Gap at charge neutrality of a Dirac cone in a square superlattice with plane group p4mm

In the infinite plane, H = σ·p + U + mσz with p = −i∇ and

U = 0.8 C₂
m = 0.3 − 0.6 C₁
C₁ = cos 2x + cos 2y
C₂ = cos 2x cos y + cos x cos 2y

The coordinates are the phases of the reciprocal basis vectors b₁ and b₂, the second anticlockwise of the first, and energies are in units of ħ|b₁| times the cone's velocity. Reciprocal vectors G = (h, j) have integer entries, and |G|² = h² + j². Number the bands in order as …, −1, 1, …, continuing from the bare cones. Bound Δ = min E₁(k) − max E₋₁(k).

Bounds, including those on ‖W‖ and |k| below, are rounded outwards (lower ones down, upper ones up). Percentages and bounds on Δ come from the printed numbers.

Subdivision and term-by-term estimates bound the two entries of W = U + mσz: −2.5 ≤ 0.3 − 0.6 C₁ + 0.8 C₂ ≤ 1.71 and −1.71 ≤ −0.3 + 0.6 C₁ + 0.8 C₂ ≤ 2.5. So ‖W‖ ≤ 2.5.

H has no lowest level, so a truncated matrix A gives no bound by itself. In the window |E| < 0.65, and for |k| ≤ 0.708, an omitted wave keeps a margin d = |G| − 0.708 − 2.5 − 0.65. If every d is positive, the omitted block of H − E has an inverse between ±1/d, even while W is being switched on. So by the Schur complement, with N states kept, bands −1 and 1 lie between levels N/2 and N/2 + 1 of A − R and the same levels of A + R, where R = Σ W|p⟩⟨p|W/d over the omitted states. A bound counts only if it falls inside the window. Where a coarse search puts the edges:

states | least d | E₋₁ at Γ, in A | certified | E₁ at Γ, in A | certified
18 | (√4 − 0.708) − 3.15 ≈ −1.86 | −0.3000 | no bound | 0.3000 | no bound
42 | (√8 − 0.708) − 3.15 ≈ −1.03 | −0.2142 | no bound | 0.2142 | no bound
90 | (√16 − 0.708) − 3.15 ≈ 0.14 | −0.2154 | [−0.247, −0.164] | 0.2154 | [0.164, 0.247]
162 | (√26 − 0.708) − 3.15 ≈ 1.24 | −0.21496 | [−0.21527, −0.21465] | 0.21496 | [0.21465, 0.21527]
274 | (√45 − 0.708) − 3.15 ≈ 2.85 | −0.21492 | [−0.21493, −0.21492] | 0.21492 | [0.21492, 0.21493]

In A, E₋₁ is too low with 18, 90 or 162 states and too high with 42 states, and E₁ is too low with 42 states and too high with 18, 90 or 162 states. The lattice's symmetries, with the spin turned to match and time reversed for each reflection, leave 1/8 of the zone, a triangle with corners Γ = (0, 0), X = (1/2, 0) and M = (1/2, 1/2).

k | bare cones | E₋₁ | E₁
Γ | 0, 0 | [−0.215, −0.214] | [0.214, 0.215]
X | −0.50, 0.50 | [−0.449, −0.448] | [0.448, 0.449]
M | −0.71, 0.71 | [−0.561, −0.560] | [0.560, 0.561]

A is affine in k. On a triangle, the top Ritz value of A + R in the centre's states up to band −1 is convex, and so greatest at a corner. Six triangles give E₋₁ ≤ −0.207:

corners | top Ritz value there
Γ, (1/8, 0), (1/16, 1/16) | −0.207, −0.233, −0.224
(1/16, 1/16), (1/8, 0), (1/8, 1/8) | −0.225, −0.233, −0.256
(1/8, 0), (1/4, 0), (1/8, 1/8) | −0.235, −0.293, −0.249
(1/8, 1/8), (1/4, 0), (1/4, 1/4) | −0.255, −0.279, −0.355
(1/4, 0), X, (1/4, 1/4) | −0.292, −0.434, −0.332
(1/4, 1/4), X, M | −0.355, −0.398, −0.534

For E₁, add to A − R a large multiple of the projector on the centre's states up to band −1. By its rank, the least eigenvalue is still at most the level that bounds E₁. That is concave, and so least at a corner. Six triangles give E₁ ≥ 0.207:

corners | least eigenvalue there
Γ, (1/8, 0), (1/16, 1/16) | 0.207, 0.233, 0.224
(1/16, 1/16), (1/8, 0), (1/8, 1/8) | 0.225, 0.233, 0.256
(1/8, 0), (1/4, 0), (1/8, 1/8) | 0.235, 0.292, 0.249
(1/8, 1/8), (1/4, 0), (1/4, 1/4) | 0.255, 0.279, 0.355
(1/4, 0), X, (1/4, 1/4) | 0.292, 0.434, 0.332
(1/4, 1/4), X, M | 0.355, 0.398, 0.534

Conversely, E₋₁ ≥ −0.2149259 at Γ and E₁ ≤ 0.2149259 there too, so Δ ≤ 0.4298518. The slack is the distance to that, as a share of its size. Now bisect the worst cell repeatedly, each half keeping its parent's bound if that is better.

triangles | max E₋₁ ≤ | min E₁ ≥ | Δ ≥ | slack | time
6 + 6 | −0.207 | 0.207 | 0.414 | 3.7% | 1.7 s
24 + 24 | −0.2149209 | 0.2149209 | 0.4298418 | 0.0023% | 6.6 s

So 0.4298418 ≤ Δ ≤ 0.4298518. Discarding the cells whose bounds rule them out puts the maximum within 0.0028 of Γ and the minimum within 0.0028 of Γ, up to symmetry.